Proving the ground-state spin of a seven-site cluster with seven bonds as a site energy varies

The seven sites have one orbital each, and the seven bonds are 1–2, 3–4–5–6, 1–3, 1–6 and 1–7. The Hamiltonian is H = −t Σ hᵢⱼ + U Σ nᵢ↑nᵢ↓, where hᵢⱼ = Σσ (c†ᵢσ cⱼσ + h.c.) hops along a bond. Here t = −1 and U = 8, so energies are in units of |t|.

Let H(λ) be this Hamiltonian with the energy of site 1 raised by λ. E(S) is the finite model's lowest energy with eight electrons and total spin S. Which spin is lowest at each point of 1 ≤ λ ≤ 5?

Lower bounds are rounded down, intervals where the spin is proved are rounded inwards, and those that contain a crossing outwards. Percentages come from the printed intervals.

Values on a grid prove nothing in between, but each E is a minimum of functions linear in λ, and so is concave. It therefore lies above the chord through any two lower bounds, between their points, and below the straight line ⟨H(λ)⟩ of any one trial state, whose slope is that state's occupation of the shifted sites. The lower bounds below come from verified Cholesky factorizations (the numbers of multiplets are 490 for S = 0 and 588 for S = 1; 1.4 s in all), and the lines from the lowest state at each point, rounded upwards.

λ | E(0) ≥ | line above E(0) | E(1) ≥ | line above E(1) | other spins ≥
1 | 5.4819 | 4.3814 + 1.1007λ | 5.5162 | 4.4432 + 1.0731λ | 5.8581
2 | 6.5416 | 4.4954 + 1.0232λ | 6.5503 | 4.55 + 1.0003λ | 6.9091
2.3 | 6.8457 | 4.5367 + 1.004λ | 6.8477 | 4.5874 + 0.9828λ | 7.2091
2.5 | 7.0452 | 4.566 + 0.9918λ | 7.0432 | 4.614 + 0.9718λ | 7.4058
3 | 7.5337 | 4.6471 + 0.9623λ | 7.5223 | 4.6875 + 0.945λ | 7.8865
4 | 8.4665 | 4.8564 + 0.9026λ | 8.4403 | 4.88 + 0.8902λ | 8.8021
5 | 9.3355 | 5.1695 + 0.8333λ | 9.2991 | 5.1738 + 0.8251λ | 9.6522

The lines above E(1) from λ = 4 and 5 meet at λ ≈ 4.513, at a height of 8.8975. The nearest rival chord, under E(0), is at 8.9123 there and clears both ends too, so S = 1 on that whole interval. Between λ = 2.3 and 2.5, the chord under E(1) minus the line 4.5367 + 1.004λ above E(0) goes from 0.0018 to −0.0035, which gives S = 0 from 2.3 up to 2.367. Between λ = 2.5 and 2.3, the chord under E(0) minus the line 4.614 + 0.9718λ above E(1) goes from 0.0017 to −0.00344, which gives S = 1 from 2.5 down to 2.434. The points were chosen one at a time, each near the middle of a long stretch that was still open. Using every interval's chords and the lines from its two ends, they decide this much:

point added | proved | share of the range left open
1 and 5 | S = 0 on (1, 1.22); S = 1 on (4.74, 5) | 88%
3 | S = 0 on (1, 1.34); S = 1 on (2.87, 3.25) and (4.53, 5) | 70%
2 | S = 0 on (1, 2.16); S = 1 on (2.77, 3.25) and (4.53, 5) | 47%
4 | S = 0 on (1, 2.16); S = 1 on (2.77, 5) | 15%
2.5 | S = 0 on (1, 2.22); S = 1 on (2.46, 5) | 6.0%
2.3 | S = 0 on (1, 2.367); S = 1 on (2.434, 5) | 1.7%

The singlet and the triplet cross somewhere in 2.367 ≤ λ ≤ 2.434. At λ = 2.5 their lines' slopes are 0.9918 and 0.9718, so raising λ favours the triplet.